Temple's bound for HeH₂³⁺ as a bent triatomic

Nuclei 1–3, of charges 2, 1, 1, are fixed in the xy plane with R₁₂ = 3, R₂₃ = 4.5 and an angle of 45° at 2, which the x axis bisects. An electron in ℝ³, at distances r₁, r₂, r₃ from them, has H = −½Δ − 2/r₁ − 1/r₂ − 1/r₃ in atomic units. We enclose its ground energy E from a trial function's mean ⟨H⟩ and variance σ².

Bounds are rounded outwards (lower ones down, upper ones up), and gaps come from the printed numbers. Each basis's ⟨H⟩ and Eckart's numerator are rounded up, and ρ and Eckart's denominator down.

The point group is Cs, and no two sites are equivalent. The distances, which the sums use unrounded, are
site | to 1 | to 2 | to 3 | others' charge/distance, summed | ⟨H⟩ in its 1s orbital
1 | 0 | 3 | 3.19 | 0.647 | −2.65
2 | 3 | 0 | 4.5 | 0.889 | −1.38
3 | 3.19 | 4.5 | 0 | 0.850 | −1.35

The ground state has no node, so the group leaves it unchanged, and all trial functions below are invariant too. If ρ is at most the next level of that symmetry, then ⟨(H−E)(H−ρ)⟩ ≥ 0, so E ≥ ⟨H⟩ − σ²/(ρ − ⟨H⟩) once ⟨H⟩ < ρ. Birman–Schwinger with N Sturmian shells on each of the 3 sites and a bounded tail certifies these floors under the first three such levels:
N | lowest | second | third | time
2 | −3.56 | −2.02 | −2.01 | 30 ms
4 | −2.92 | −1.53 | −1.46 | 30 ms
6 | −2.76 | −1.47 | −1.40 | 80 ms
8 | −2.71 | −1.46 | −1.39 | 0.2 s
12 | −2.67 | −1.45 | −1.38 | 1.9 s
13 | −2.667 | −1.443 | −1.377 | 3.5 s
So take ρ = −1.45.

As a first trial function u, add up
3e^(−0.4r₁²) + 10e^(−2r₁²) + 7e^(−12r₁²).
With T = −½Δ and V = T − H, normalized u has ⟨T⟩ = 1.85, ⟨V⟩ = 4.47, ‖Tu‖² = 12.53, 2⟨Tu,Vu⟩ = 35.55 and ⟨V²⟩ = 33.32. So ⟨H⟩ is in [−2.63, −2.62] and σ² = ‖Hu‖² − ⟨H⟩² ≈ 12.53 − 35.55 + 33.32 − 6.89, from unrounded integrals, is at most 3.41, which gives E ≥ −2.63 − 3.41/1.17 ≥ −5.55.

Now give each site Gaussians with exponents 0.1×2.5ʲ, j = 0–31 for s, 1–10 for p, 1–6 for d and 2–4 for f, and keep their combinations of that symmetry; the interval integrals take 3.9 s. Temple uses the Ritz vector, and Lehmann's bound is Temple's maximized over the basis, which grows in j or in angular momentum, whichever gives the smaller σ². The split is the percentage of σ² within 0.06 of a site, from 0.06 to 0.6, and beyond 0.6 (uncertified).
basis | size | ⟨H⟩ | σ² ≤ | split | Temple | Lehmann | its gap/(−E)
s, j≤3 | 12 | −2.476 | 4.07 | 40/53/7 | −6.45 | −4.23 | 66%
s, j≤6 | 21 | −2.642 | 2.88 | 88/12/<1 | −5.06 | −3.73 | 41%
s, j≤10 | 33 | −2.647 | 0.576 | 98/1/1 | −3.13 | −3.01 | 14%
s, j≤15 | 48 | −2.6476 | 0.0651 | 91/1/8 | −2.702 | −2.701 | 2.0%
s, j≤20 | 63 | −2.64765 | 0.0117 | 52/5/43 | −2.6575 | −2.6567 | 0.34%
s, j≤25 | 78 | −2.64765 | 0.00624 | 10/9/81 | −2.6529 | −2.6521 | 0.17%
sp, j≤25 | 138 | −2.650309 | 0.00115 | 55/4/41 | −2.65127 | −2.65116 | 0.032%
sp, j≤31 | 156 | −2.650309 | 0.000576 | 9/8/83 | −2.65079 | −2.65069 | 0.014%
spd, j≤31 | 210 | −2.650417 | 0.000157 | 29/11/60 | −2.65055 | −2.65053 | 0.0043%
spdf, j≤31 | 246 | −2.6504262 | 9.41×10⁻⁵ | 44/10/46 | −2.650505 | −2.650498 | 0.0027%
In the last row Temple's bound is 9.41×10⁻⁵/1.20 ≈ 7.8×10⁻⁵ under ⟨H⟩, and beats the Sturmian floor −2.667.

Raising the top exponent from 954 to 93132 divides σ² by 8.8 and lifts Temple's bound by 0.43, while the unrounded ⟨H⟩ moves by 2×10⁻⁵. A missing cusp costs variance in proportion to (charge × ψ)² at the site. The best ψ has |ψ| = 1.6 at {1}, |ψ| = 0.015 at {2} and |ψ| = 0.011 at {3}, which, counting every site, predicts shares of 100%, <1% and <1%; within 0.06 of the sites, the row s, j≤10 has 100%, <1% and <1%. In the row s, j≤3, Lehmann's vector cuts Temple's error, measured from −2.6504262, 2.4-fold although only 45% of it is the wanted state; 36% is the last row's second Ritz state, at −1.44.

Leaving out some of the 246 functions moves the two unrounded bounds as follows:
left out | ⟨H⟩ rises by | Lehmann falls by
j>10 | 2.2×10⁻⁵ | 0.21
exponents up to 0.25 | 0.0026 | 0.0021
p | 0.0021 | 0.00090
d | 0.00011 | 0.00015
f | 8.5×10⁻⁶ | 3.0×10⁻⁵
those on {1} | 0.93 | 0.52
those on {2} | 9.4×10⁻⁵ | 9.7×10⁻⁵
those on {3} | 5.2×10⁻⁵ | 5.9×10⁻⁵

With ρ = −2.02 from N = 2, Temple's last gap would be 0.00015 in place of 7.8×10⁻⁵. Lehmann's method with two levels under ρ = −1.38 gives E ≥ −2.650494. Its floor for the second level of this symmetry, with the second Ritz value, puts that level in [−1.4430, −1.4380], which is [1.2074, 1.2125] above E. By Eckart's inequality, at most (⟨H⟩ − E)/(ρ − E) ≤ 6.8×10⁻⁵/1.20 ≤ 5.7×10⁻⁵ of the last Ritz vector's squared norm lies outside the true state. Altogether −2.650494 ≤ E ≤ −2.6504262.